Building a superpotential for a cored Dehnen halo, one function at a time

In the continuum in three dimensions, H = −½∇² + V(r) (ħ = 1, unit mass), with V(r) = −3(1 + 2r)/(1 + r)². Bound the lowest level E with ℓ = 2 and with ℓ = 4 by factorizing H. Errors are relative to the binding energy.

Bounds are rounded outwards (lower ones down, upper ones up). Errors come from the printed numbers, unless stated otherwise.

For ℓ = 2 and any φ(r), let A = d/dr − 3/r + φ. On reduced radial functions H = ½A†A + L, where L = V + ½(φ′ + 6φ/r − φ²), so E ≥ inf L (Barta), as A†A ≥ 0. If the solution of Au = 0 has a finite norm and energy, it gives the upper bound ⟨L⟩. Maximizing inf L is a convex problem. Of 27 candidate terms, each step adds the one that does best and can be rounded and proved in interval arithmetic, with near ties going to the shorter formula. A few of the others, picked by rank, are compared with it, using unrounded and uncertified optima. The tables give each step's bounds, L at a few radii, and the time to round and prove the lower bound. Errors are measured from the middle of the node count's interval.

1. Alone, r/√(1 + r²) leaves an error of 4.1%. Using a constant instead would make it 1.4 times as large, and using 1/(10 + r) instead would make it 2.5 times as large. With φ = 0.9r/√(1 + r²), L = 3.15/√(1 + r²) − 0.405r²/(1 + r²) − 3/(1 + r)² − 6r/(1 + r)² − 0.45r²/(1 + r²)^(3/2) ≥ −0.811, tightest at r ≈ 3.2. Here u = r³ exp(−0.9√(1 + r²)).
2. Adding r/√(25 + r²) removes 94% of the error. That gain would be 97% as large with r e^(−0.1r), under 1% with 1/√r and under 1% with a constant. With φ = 0.56r/√(1 + r²) + 0.586r/√(25 + r²), L = 1.96/√(1 + r²) + 2.051/√(25 + r²) − 0.1568r²/(1 + r²) − 0.32816r²/√(25 + 26r² + r⁴) − 3/(1 + r)² − 6r/(1 + r)² − 0.171698r²/(25 + r²) − 0.28r²/(1 + r²)^(3/2) − 0.293r²/(25 + r²)^(3/2) ≥ −0.7809, tightest at r ≈ 2.8 and 6.5. Here u = r³ exp(−0.586√(25 + r²) − 0.56√(1 + r²)).
3. Adding r e^(−0.5r) removes 67% of the error. That gain would be 80% as large with r/√(4 + r²), under 1% with 1/√r and under 1% with a constant. With φ = 0.38r/√(1 + r²) + 0.765r/√(25 + r²) + 0.1108r e^(−0.5r), φ′ = 0.38/(1 + r²)^(3/2) + 19.125/(25 + r²)^(3/2) + 0.0554(2 − r)e^(−0.5r) and L ≥ −0.77955, tightest at r ≈ 2.3 and 4.6.
4. Adding r e^(−0.04r²) removes 80% of the error. That gain would be 72% as large with r e^(−r). With φ = 0.282r/√(1 + r²) + 0.887r/√(25 + r²) + 0.1943r e^(−0.5r) − 0.0124r e^(−0.04r²), φ′ = 0.282/(1 + r²)^(3/2) + 22.175/(25 + r²)^(3/2) + 0.09715(2 − r)e^(−0.5r) + 0.000496(2r² − 25)e^(−0.04r²) and L ≥ −0.77903, tightest at r ≈ 0.16, 2.3 and 4.1.

A validated node count gives −0.778899442 < E < −0.778899441.
step | lower | error | upper | error | L(1) | L(2.6) | L(3.7) | L(5.2) | L(8) | time
1 | −0.811 | 4.1% | −0.7760 | 0.37% | −0.384 | −0.798 | −0.806 | −0.767 | −0.693 | 20 ms
2 | −0.7809 | 0.26% | −0.778871 | 0.0037% | −0.6936 | −0.7807 | −0.7797 | −0.7801 | −0.7796 | 70 ms
3 | −0.77955 | 0.084% | −0.7788959 | 0.00045% | −0.7542 | −0.77943 | −0.77923 | −0.77934 | −0.77307 | 0.1 s
4 | −0.77903 | 0.017% | −0.77889925 | 0.000025% | −0.76951 | −0.77899 | −0.77900 | −0.77895 | −0.77891 | 0.2 s

Refitting without one term multiplies the final unrounded error by 41 (r/√(1 + r²)), 32 (r/√(25 + r²)), 11 (r e^(−0.5r)) and 5.5 (r e^(−0.04r²)). At step 4 the dual optimum (uncertified), the lowest-energy distribution that these terms can't rule out, puts probabilities 0.003, 0.297, 0.618 and 0.082 at r ≈ 0.159, 2.34, 4.17 and 7.30. Its ⟨r⟩ ≈ 3.87 and ⟨V⟩ ≈ −1.17 compare with the true 3.87 and −1.17.

For ℓ = 4, L = V + ½(φ′ + 10φ/r − φ²).

1. Alone, a constant leaves an error of 2.6%. Using 1/(20 + r) instead would make it 2.3 times as large, and using e^(−0.05r) instead would make it 2.7 times as large. With φ = 0.78, L = 3.9/r − 0.3042 − 3/(1 + r)² − 6r/(1 + r)² ≥ −0.451, tightest at r ≈ 6.5. Here u = r⁵ exp(−0.78r).
2. Adding r/√(25 + r²) removes 95% of the error. That gain would be 99% as large with r/(4 + r²). With φ = 0.37 + 0.4906r/√(25 + r²), L = 1.85/r − 0.06845 + 2.6983/√(25 + r²) − 0.181522r/√(25 + r²) − 3/(1 + r)² − 6r/(1 + r)² − 0.12034418r²/(25 + r²) − 0.2453r²/(25 + r²)^(3/2) ≥ −0.44, tightest at r ≈ 3.7 and 7.7. Here u = r⁵ exp(−0.37r − 0.4906√(25 + r²)).
3. Adding 1/(2 + r) removes 74% of the error. That gain would be 97% as large with r e^(−0.01r²). With φ = 0.8 + 0.1286r/√(25 + r²) − 1.213/(2 + r), L = 4/r − 0.32 + 0.7073/√(25 + r²) − 0.10288r/√(25 + r²) − 6.065/(r(2 + r)) + 0.9704/(2 + r) − 3/(1 + r)² − 6r/(1 + r)² − 0.00826898r²/(25 + r²) + 0.1559918r/((2 + r)√(25 + r²)) − 0.1291845/(2 + r)² − 0.0643r²/(25 + r²)^(3/2) ≥ −0.43961, tightest at r ≈ 4.9 and 9.0.

A validated node count gives −0.43947281 < E < −0.43947280.
step | lower | error | upper | error | L(3) | L(5.1) | L(6.9) | L(9.1) | L(10) | time
1 | −0.451 | 2.6% | −0.4381 | 0.31% | −0.317 | −0.442 | −0.450 | −0.440 | −0.435 | 10 ms
2 | −0.44 | 0.12% | −0.4394681 | 0.0011% | −0.43791 | −0.43938 | −0.43987 | −0.43960 | −0.43895 | 50 ms
3 | −0.43961 | 0.031% | −0.4394717 | 0.00025% | −0.43527 | −0.43960 | −0.43955 | −0.43960 | −0.43958 | 70 ms

At step 3 the dual optimum (uncertified), the lowest-energy distribution that these terms can't rule out, puts probabilities 0.43 and 0.57 at r ≈ 4.9 and 8.8. Its ⟨r⟩ ≈ 7.12 and ⟨V⟩ ≈ −0.731 compare with the true 7.11 and −0.731.

These factorizations alone put the excitation energy between 0.33928 and 0.33956.